Spin conditions in density-matrix bounds: Be₂ at 3 Å, (4e, 8o)

The bond is stretched from 2.05 to 3 Å. H is the Coulomb Hamiltonian of 4 electrons in the 8 natural orbitals of a CASSCF/cc-pVDZ solution, averaged equally over ³B₁u and ¹Ag, with 2 inner orbitals (1 ag, 1 b₁u) kept full. This finite model is defined by its integrals in double precision, and its lower bounds say nothing about the continuum.

Orbitals (D2h labels; main atomic weights):
1 (ag): σ; Be 2s 97%
2 (b₁u): σ*; Be 2s 97%
3 (ag): σ; Be 2p 97%
4 (b₁u): σ*; Be 2p 97%
5 (b₂u), 6 (b₃u): π; Be 2p 99%
7 (b₂g), 8 (b₃g): π*; Be 2p 100%

The determinant Φ with occupations |21100000⟩ and unpaired spins up lies at −29.0843 hartree. E is H's lowest triplet eigenvalue, in millihartree (mEh) from there, and −E will be called the correlation energy. How much does each way of imposing the spin tighten the lower bound, and can the bounds order the triplet and the singlet of this H?

Energy bounds are rounded outwards (lower ones down, upper ones up), unless marked ≈. The gaps and percentages that follow come from the printed numbers.

⟨H⟩ is linear in the one- and two-electron density matrices (the moments), so its minimum under conditions that every state obeys is a lower bound, here certified in interval arithmetic. The minimizing moments are called the optimum. With annihilators a, occupations n = a†a and their total N, ⟨B†B⟩ ≥ 0 for any linear combination B of monomials aa (D), a†a† (Q) or a†a (G). For aaa (T1) or a†aa (T2), the three-electron terms cancel in ⟨B†B + BB†⟩ ≥ 0. T2′ is ⟨B†B + CC†⟩ ≥ 0, where C is of type a†aa and B adds single annihilators to it.

Full CI (48 ³B₁u functions) gives a state Ψ with the leading weights |21100000⟩ 0.847, |12010000⟩ 0.059, |10100110⟩ 0.012, |10101001⟩ 0.012, |20110000⟩ 0.010, |10210000⟩ 0.0088 and occupations 1.824, 1.016, 0.946, 0.106, 0.032, 0.032, 0.022, 0.022. Ψ proves E ≤ −62.242 and is numerically exact, so a lower bound's gap to that is its own slack. The lowest singlet (¹Ag, led by |22000000⟩ 0.802, |20200000⟩ 0.031) is at most −140.508 and the lowest quintet (⁵B₂g, led by |11100100⟩ 0.916, |11010010⟩ 0.078) is at most 47.8.

With only ⟨X(N − 4)⟩ = 0, for X = 1 or a†a, every spin is admitted, so the singlet caps the bound at −140.508. ⟨X(S_z − 1)⟩ = 0 admits every S ≥ 1. ⟨S²⟩ = 2 on spin-averaged moments admits mixtures, such as 2/3 singlet and 1/3 quintet (2/3×0 + 1/3×6 = 2). Those trial states give 2/3×(−140.508) + 1/3×47.8 ≈ −77.7, which is below E and caps that bound. One can also fix ⟨S²⟩ together with any S_z of the triplet. In the top component, S_z = 1, which is Ψ's and has 3 ↑ and 1 ↓ electrons, ⟨S₋S₊⟩ = 2 − 1×2 = 0, so ⟨XS₊⟩ = 0 as well.

Lower bounds on E, with gaps over the correlation energy:
imposed | moments | DQG | DQG+T1 | DQG+T1+T2′ | seconds | ⟨S²⟩ at DQG
no spin | 202 | −144.3 (132%) | −144.1 (132%) | −140.7 (126%) | 0.2/0.4/1.5 | 0.03
S², averaged | 202 | −95.1 (53%) | −94.6 (52%) | −83.4 (34%) | 0.2/0.3/1.4 | 2.00
S_z = 1 alone | 480 | −64.73 (4.0%) | −64.69 (3.9%) | −62.260 (0.029%) | 0.4/1.0/6.2 | 2.01
S², S_z = 0 | 480 | −95.0 (53%) | −94.5 (52%) | −83.0 (33%) | 0.4/0.7/4.3 | 2.00
S², S_z = 1, S₊ | 480 | −64.64 (3.9%) | −64.60 (3.8%) | −62.254 (0.019%) | 0.5/0.9/5.7 | 2.00

The top component closes 93% of the averaged DQG gap. In a true triplet, the projection theorem gives that component's n↑, n↓ = n/2 ± 1/2 ⟨s·S⟩ for an orbital with occupation n and spin s. At the DQG optima (uncertified):
orbital | n↑, n↓ in Ψ | top component | averaged n | averaged ⟨s·S⟩ | implied n↑, n↓
1 | 0.967, 0.858 | 0.960, 0.844 | 1.573 | 0.435 | 1.004, 0.569
2 | 0.954, 0.062 | 0.949, 0.071 | 1.453 | 0.574 | 1.014, 0.440
3 | 0.929, 0.018 | 0.879, 0.018 | 0.379 | 0.438 | 0.409, −0.030
4 | 0.096, 0.009 | 0.090, 0.009 | 0.047 | 0.000 | 0.024, 0.024
5 | 0.015, 0.017 | 0.040, 0.018 | 0.221 | 0.257 | 0.239, −0.018
6 | 0.015, 0.017 | 0.040, 0.018 | 0.221 | 0.257 | 0.239, −0.018
7 | 0.012, 0.010 | 0.021, 0.011 | 0.053 | 0.019 | 0.036, 0.017
8 | 0.012, 0.010 | 0.021, 0.011 | 0.053 | 0.019 | 0.036, 0.017
No triplet has n₁↑ = 1.004, n₂↑ = 1.014, n₃↓ = −0.030, n₅↓ = −0.018 or n₆↓ = −0.018.

Even in the top component, the DQG optimum violates T2, for example on orbitals 3 [σ], 5 [π] and 8 [π*]. For B = a†₅↓a₈↑a₃↑ (braces are anticommutators), {B†, B} = n₃↑(1−n₅↓)n₈↑ + (1−n₃↑)n₅↓(1−n₈↑) = n₅↓ − n₃↑n₅↓ + n₃↑n₈↑ − n₅↓n₈↑ has the mean 0.003 in Ψ, but −0.005 in that optimum. Alone, this inequality gives E ≥ −64.62, closing 0.8% of the gap.

With averaged moments, the DQG optimum violates T1, for example on orbitals 1 [σ], 2 [σ*] and 3 [σ]. Take B₁ = a₃↑a₁↓a₁↑, B₂ = a₃↓a₃↑a₁↑ and B₃ = a₃↑a₂↓a₂↑.
rounded mean of | averaged Ψ | DQG
{B₁†, B₁} = n₁↑n₁↓n₃↑ + (1−n₁↑)(1−n₁↓)(1−n₃↑) = 1 − n₁↑ − n₁↓ − n₃↑ + n₁↑n₁↓ + n₁↑n₃↑ + n₁↓n₃↑ | 0.4465 | 0.0716
{B₂†, B₂} = n₁↑n₃↑n₃↓ + (1−n₁↑)(1−n₃↑)(1−n₃↓) | 0.0455 | 0.0656
{B₃†, B₃} = n₂↑n₂↓n₃↑ + (1−n₂↑)(1−n₂↓)(1−n₃↑) | 0.0216 | 0.0078
{B₁†, B₂} = −[n₁↑n₃↑ − (1−n₁↑)(1−n₃↑)]a†₁↓a₃↓ = (1 − n₁↑ − n₃↑)a†₁↓a₃↓ | −0.0534 | −0.0105
{B₁†, B₃} = [n₃↑ + (1−n₃↑)]a†₁↑a†₁↓a₂↓a₂↑ = a†₁↑a†₁↓a₂↓a₂↑ | −0.0057 | 0.0233
{B₂†, B₃} = −[n₃↑ + (1−n₃↑)]a†₁↑a†₃↓a₂↓a₂↑ = −a†₁↑a†₃↓a₂↓a₂↑ | 0.0150 | 0.0155
For B = B₁ + B₂ − 3B₃, the last column gives ⟨B†B + BB†⟩ = 0.0716 + 0.0656 + 9×0.0078 − 2×0.0105 − 6×0.0233 − 6×0.0155 = −0.0464, against 0.5238 in the averaged Ψ.

With averaged moments, the DQG optimum violates T2, for example on orbitals 1 [σ] and 2 [σ*]. For B = a†₁↓a₂↓a₂↑, {B†, B} = (1−n₁↓)n₂↑n₂↓ + n₁↓(1−n₂↑)(1−n₂↓) = n₁↓ − n₁↓n₂↑ − n₁↓n₂↓ + n₂↑n₂↓ has the mean 0.061 in the averaged Ψ, but −0.029 in that optimum.

The singlet is bounded with averaged moments and ⟨S²⟩ = 0. With the top component's bounds and the two trial energies, that encloses its height above the triplet.
conditions | singlet ≥ | at least | at most
DQG | −143.63 | −143.63 − (−62.242) = −81.388 | −140.508 − (−64.64) = −75.868
DQG+T1 | −143.46 | −143.46 − (−62.242) = −81.218 | −140.508 − (−64.60) = −75.908
DQG+T1+T2′ | −140.614 | −140.614 − (−62.242) = −78.372 | −140.508 − (−62.254) = −78.254
DQG proves that the singlet is the lower of the two in these orbitals, and the last rung pins the splitting to a width of 0.118, or 0.15% of the trial energies' difference.